Density-matrix bounds for fluoroketene (FCHCO) along its umbrella motion at C2, (4e, 4o)

The model geometry is planar Cs, with these bond lengths in Å: C1–O 1.16; C1–C2 1.30; C2–F 1.34; C2–H 1.09. Angles: O–C1–C2 180°, F–C2–C1 126°, H–C2–C1 120°. The three bonds of C2 make equal angles θ with a plane through it, and are tilted rigidly, at fixed azimuths, to θ = 0°, 10°, 15°, 20°, 25°, 30° and 40°. At each point H is the Coulomb Hamiltonian of 4 electrons in the 4 natural orbitals of a singlet CASSCF/cc-pVDZ solution, with 13 inner orbitals kept full. This finite model is defined by its integrals in double precision, and its lower bounds say nothing about the continuum.

Orbitals at 10° (main atomic weights):
1: π(C1–O); O 2p 61%, C1 2p 33%
2: mixed; C2 2p 52%, C1 2p 26%
3: π*(C1–O, C1–C2); C1 2p 51%, C2 2p 20%
4: π*(C1–O); C1 2p 57%, O 2p 25%

E(θ) is H's lowest singlet eigenvalue, in millihartree (mEh) from −250.552 hartree. The correlation energy will mean its depth below the restricted Hartree–Fock solution of H that is reached from Φ, the closed-shell determinant of these orbitals with most weight in that state. How do the lower bounds hold up along this path, and do MP2 or coupled cluster fall below them?

Energy bounds are rounded outwards (lower ones down, upper ones up), and MP2, CCSD and CCSD(T) energies towards E. The bounds' gaps, and the percentages that follow, come from the printed numbers, and are rounded up where marked ≤.

⟨H⟩ is linear in the one- and two-electron density matrices (the moments), so its minimum under conditions that every state obeys is a lower bound, here certified in interval arithmetic. The minimizing moments are called the optimum. With annihilators a, occupations n = a†a and their total N, ⟨B†B⟩ ≥ 0 for any linear combination B of monomials aa (D), a†a† (Q) or a†a (G). For aaa (T1) or a†aa (T2), the three-electron terms cancel in ⟨B†B + BB†⟩ ≥ 0. The moments are spin-invariant, and obey the sum rules ⟨X(N − 4)⟩ = ⟨XS_z⟩ = 0 for X = 1 or a†a.

Full CI gives the trial state Ψ, which is numerically exact, so the gaps below are the lower bounds' own slack.
θ | natural occupations | weight of Φ | correlation energy | E ≤
0° | 1.94 1.94 0.06 0.06 | 0.94 | 55.1 | −62.261
10° | 1.94 1.93 0.07 0.06 | 0.94 | 58.1 | −58.571
15° | 1.94 1.93 0.07 0.06 | 0.94 | 59.4 | −51.495
20° | 1.94 1.92 0.08 0.06 | 0.93 | 59.7 | −39.544
25° | 1.94 1.93 0.07 0.05 | 0.94 | 58.4 | −21.488
30° | 1.95 1.94 0.07 0.05 | 0.94 | 55.3 | 3.948
40° | 1.97 1.95 0.05 0.03 | 0.96 | 45.3 | 81.998

Lower bounds, with each gap as a share of the correlation energy:
θ | DQ | DQG | DQG+T1 | DQG+T1+T2
0° | −103.6 (75%) | −62.891 (1.1%) | −62.297 (0.065%) | −62.268 (0.013%)
10° | −95.2 (63%) | −59.097 (0.91%) | −58.584 (0.022%) | −58.573 (≤ 0.0035%)
15° | −88.3 (62%) | −51.946 (0.76%) | −51.506 (0.019%) | −51.496 (≤ 0.0017%)
20° | −74.7 (59%) | −39.950 (0.68%) | −39.554 (0.017%) | −39.545 (≤ 0.0017%)
25° | −52.3 (53%) | −21.879 (0.67%) | −21.497 (0.015%) | −21.489 (≤ 0.0018%)
30° | −19.0 (41%) | 3.571 (0.68%) | 3.936 (0.022%) | 3.947 (≤ 0.0019%)
40° | 63.18 (42%) | 81.285 (1.6%) | 81.977 (0.046%) | 81.997 (≤ 0.0023%)
mean seconds | 0.02 | 0.03 | 0.04 | 0.1

Next is the DQG optimum, uncertified. An eigenvalue is the least value of a condition's mean square over B with coefficients of norm 1 (– if above −10⁻⁵).
θ | DQG gap | largest difference from Ψ's occupations | T1 eigenvalue | T2 eigenvalue | gap closed by T1
0° | 0.630 | 0.0009 | −0.0068 | −0.012 | 94%
10° | 0.526 | 0.0015 | −0.0042 | −0.0073 | 98%
15° | 0.451 | 0.0010 | −0.0035 | −0.0062 | 98%
20° | 0.406 | 0.0009 | −0.0031 | −0.0054 | 98%
25° | 0.391 | 0.0012 | −0.0030 | −0.0053 | 98%
30° | 0.377 | 0.0023 | −0.0045 | −0.013 | 97%
40° | 0.713 | 0.0009 | −0.0025 | −0.0044 | 97%

At 10°, Ψ has the leading weights |2200⟩ 0.938, |2020⟩ 0.016, |0202⟩ 0.012 (digits are occupations of that point's natural orbitals, in order). The DQG optimum violates T1, for example on orbitals 1 [π(C1–O)], 2 [mixed] and 3 [π*(C1–O, C1–C2)]. Take B₁ = a₃↑a₂↑a₁↓ and B₂ = a₃↓a₂↑a₁↑ (braces are anticommutators).
rounded mean of | Ψ | DQG
{B₁†, B₁} = n₁↓n₂↑n₃↑ + (1−n₁↓)(1−n₂↑)(1−n₃↑) = 1 − n₁↓ − n₂↑ − n₃↑ + n₁↓n₂↑ + n₁↓n₃↑ + n₂↑n₃↑ | 0.0032 | 0.0002
{B₂†, B₂} = n₁↑n₂↑n₃↓ + (1−n₁↑)(1−n₂↑)(1−n₃↓) | 0.0003 | 0.0000
{B₁†, B₂} = [n₂↑ + (1−n₂↑)]a†₁↓a†₃↑a₃↓a₁↑ = a†₁↓a†₃↑a₃↓a₁↑ | 0.0008 | 0.0021
In the last column B₂ has a mean square of about zero, which by Cauchy–Schwarz leaves no room for such a cross term. For B = B₁ − B₂, ⟨B†B + BB†⟩ = 0.0002 + 0.0000 − 2×0.0021 = −0.0040, against 0.0019 in Ψ. Alone, this 2×2 block gives E ≥ −58.977, closing 23% of the gap.

At 40°, where the DQG gap is largest in mEh, Ψ has the leading weights |2200⟩ 0.961, |2020⟩ 0.021, |0202⟩ 0.014. The DQG optimum violates T1, for example on orbitals 2 [π(C1–O)], 3 [π*(C1–O)] and 4 [π*(C1–O, C1–C2)]. Take B₁ = a₄↓a₄↑a₂↑ and B₂ = a₃↓a₃↑a₂↑.
rounded mean of | Ψ | DQG
{B₁†, B₁} = n₂↑n₄↑n₄↓ + (1−n₂↑)(1−n₄↑)(1−n₄↓) = 1 − n₂↑ − n₄↑ − n₄↓ + n₂↑n₄↑ + n₂↑n₄↓ + n₄↑n₄↓ | 0.0349 | 0.0327
{B₂†, B₂} = n₂↑n₃↑n₃↓ + (1−n₂↑)(1−n₃↑)(1−n₃↓) | 0.0005 | 0.0005
{B₁†, B₂} = [n₂↑ + (1−n₂↑)]a†₄↑a†₄↓a₃↓a₃↑ = a†₄↑a†₄↓a₃↓a₃↑ | 0.0027 | 0.0067
In the last column the cross term's size exceeds the Cauchy–Schwarz limit √(0.0327×0.0005) = 0.0040. For B = B₁ − 4B₂, ⟨B†B + BB†⟩ = 0.0327 + 16×0.0005 − 8×0.0067 = −0.0129, against 0.0213 in Ψ. Alone, this 2×2 block gives E ≥ 81.406, closing 17% of the gap.

MP2, CCSD (iterated from the CISD amplitudes) and CCSD(T) are floating-point values for the same H, on the restricted Hartree–Fock solution that Φ relaxes to.
θ | HOMO–LUMO gap (hartree) | MP2 | CCSD | CCSD(T)
0° | 0.63 | −39.6 | −62.211 | −62.229
10° | 0.65 | −34.4 | −58.529 | −58.544
15° | 0.64 | −26.7 | −51.444 | −51.463
20° | 0.63 | −14.7 | −39.486 | −39.510
25° | 0.64 | 2.7 | −21.429 | −21.457
30° | 0.66 | 26.6 | 3.998 | 3.971
40° | 0.79 | 99.3 | 82.012 | 82.001
All the values shown lie above the upper bounds, and so above E.

One point's lower bound and another's upper bound enclose E(40°) − E(0°), which the trial energies put at 144.259.
conditions | at least | at most | width over that
DQG | 81.285 − (−62.261) = 143.546 | 81.998 − (−62.891) = 144.889 | 0.93%
DQG+T1 | 81.977 − (−62.261) = 144.238 | 81.998 − (−62.297) = 144.295 | 0.040%
DQG+T1+T2 | 81.997 − (−62.261) = 144.258 | 81.998 − (−62.268) = 144.266 | 0.0055%
DQG proves that 0° is the lowest of these points in this orbital space, whereas DQ cannot rule out 10°, 15° or 20°.